Ising chain of six spins with a mode that reaches three spins

With Pauli matrices X, Y, Z, and no cut-off on the quanta, whose energy is the unit,
H = h + a†a + gV(a + a†), g = 0.3,
h = Z₁ + Z₂ + Z₃ + Z₄ + Z₅ + Z₆ + 0.25(Z₁Z₂ + Z₂Z₃ + Z₃Z₄ + Z₄Z₅ + Z₅Z₆),
V = X₂ + X₃ + X₅.
Enclose the lowest energy E.

Bounds, which may include a small safety margin, are rounded outwards (lower ones down, upper ones up). Gaps come from the printed numbers.

h has the lowest level −4.750. With |A|² = A†A, dropping |a + gV|² leaves h − 0.09V² ≥ −5.070, where
V² = 3 + 2(X₂X₃ + X₂X₅ + X₃X₅).
The bound ignores the commutators
C = [h, V] = 2i(Y₂ + Y₃ + Y₅) + 0.5i(Z₁Y₂ + Y₂Z₃ + Z₂Y₃ + Y₃Z₄ + Z₄Y₅ + Y₅Z₆),
D = [V, C] = −4(Z₂ + Z₃ + Z₅) − Z₁Z₂ − Z₃Z₄ − Z₄Z₅ − Z₅Z₆ + 2(Y₂Y₃ − Z₂Z₃),
C†C = 13.5 + 2(Z₁ + Z₂ + Z₃ + Z₆) + 4Z₄ + 0.5(Z₁Z₃ + X₂X₃ + Z₂Z₄ + Z₄Z₆) + 8(Y₂Y₃ + Y₂Y₅) + 8.5Y₃Y₅ + 2(Z₁Y₂Y₃ + Z₁Y₂Y₅ + Y₂Y₃Z₄ + Y₂Z₃Y₅ + Z₂Y₃Y₅ + Y₂Z₄Y₅ + Y₂Y₅Z₆ + Y₃Y₅Z₆) + 4Y₃Z₄Y₅ + 0.5(Z₁Y₂Y₃Z₄ + Z₁Y₂Z₄Y₅ + Z₁Y₂Y₅Z₆ + Y₂Z₃Z₄Y₅ + Z₂Y₃Z₄Y₅ + Y₂Z₃Y₅Z₆ + Z₂Y₃Y₅Z₆ + Y₃Z₄Y₅Z₆).

Eigenstates have ⟨[H, Va]⟩ = ⟨(C − V)a − gV²⟩ = 0. Adding cg times this and its adjoint turns the square into |a + g(1 − c)V − gcC|², and leaves h − g²[(1 + c²)V² − c(1 − c)D + c²C†C]. Its lowest level, a lower bound on E for any c, is at least −5.019 at c = 0.15, −5.013 at 0.2, −5.012 at 0.25, −5.016 at 0.3 and −5.041 at 0.4 (near the best of eleven values tried, 30 ms in all). For c = 0.25 the operator is
h − 0.095625V² + 0.016875D − 0.005625C†C = −0.3628125 + 0.98875(Z₁ + Z₆) + 0.92125(Z₂ + Z₃) + 0.9775Z₄ + 0.9325Z₅ + 0.233125(Z₁Z₂ + Z₃Z₄ + Z₄Z₅ + Z₅Z₆) − 0.0028125(Z₁Z₃ + Z₂Z₄ + Z₄Z₆) − 0.1940625X₂X₃ − 0.01125Y₂Y₃ + 0.21625Z₂Z₃ − 0.19125(X₂X₅ + X₃X₅) − 0.045Y₂Y₅ − 0.0478125Y₃Y₅ − 0.01125(Z₁Y₂Y₃ + Z₁Y₂Y₅ + Y₂Y₃Z₄ + Y₂Z₃Y₅ + Z₂Y₃Y₅ + Y₂Z₄Y₅ + Y₂Y₅Z₆ + Y₃Y₅Z₆) − 0.0225Y₃Z₄Y₅ − 0.0028125(Z₁Y₂Y₃Z₄ + Z₁Y₂Z₄Y₅ + Z₁Y₂Y₅Z₆ + Y₂Z₃Z₄Y₅ + Z₂Y₃Z₄Y₅ + Y₂Z₃Y₅Z₆ + Z₂Y₃Y₅Z₆ + Y₃Z₄Y₅Z₆).

The adiabatic bound works with the coordinate q = (a + a†)/2 instead. The zero-point energy of an oscillator of frequency κ gives a†a ≥ (1 − κ²)q² − (1 − κ)/2, and what is left can be minimized at each q. The lowest level of h + 0.6qV is concave in q, so it lies above its chords, and its slope is at most 1.8 in size. At q = 0, ±0.2, …, ±1.2 it is at least −4.751, −4.793, −4.913, −5.093, −5.316, −5.571, −5.847. With κ = 0.5 the worst piece is −4.424 − 1.115q + 0.75q² − 0.25, at q ≈ 0.743, so E ≥ −5.089. A finer and wider grid gives −5.084 at κ = 0.45, and a coherent state at q = 0.3 gives E ≤ −4.753.

Ritz gives −4.886 with 1 quantum, −4.9192 with 2 and −4.92844 with 4. From below, E ≥ x if every 64×64 pivot Fₙ = h + n − x − (n + 1)g²VFₙ₊₁⁻¹V is positive, where a completed square shows Fₙ ≥ n/2 for large n. With that and Ritz at 16 quanta, E is in [−4.9286883, −4.9286882] (0.1 s). Relative to the shift from h's level (≈ 0.179) the gaps are 79% (square), 47% (commutator) and 87% (adiabatic).

uncertified means | h | V² | D | C†C
lowest level at c = 0 | −4.69 | 4.18 | 5.58 | 1.95
at c = 0.25 | −4.68 | 4.35 | 5.46 | 1.84
Ritz state, with ⟨a†a⟩ ≈ 0.16 | −4.61 | 4.13 | 5.60 | 3.14

As g varies, with the lower bounds on the left:
g | square | commutator (c) | adiabatic (κ) | E | coherent state
0.075 | −4.768 | −4.763 (0.25) | −4.771 (0.96) | [−4.759, −4.758] | −4.749
0.15 | −4.821 | −4.804 (0.25) | −4.826 (0.85) | [−4.786, −4.785] | −4.749
0.225 | −4.917 | −4.881 (0.25) | −4.920 (0.7) | [−4.838, −4.837] | −4.749
0.3 | −5.070 | −5.012 (0.25) | −5.084 (0.45) | [−4.929, −4.928] | −4.753
0.45 | −5.641 | −5.564 (0.15) | −5.773 (0.15) | [−5.400, −5.399] | −5.314
0.6 | −6.726 | −6.674 (0.1) | −7.017 (0.1) | [−6.557, −6.556] | −6.536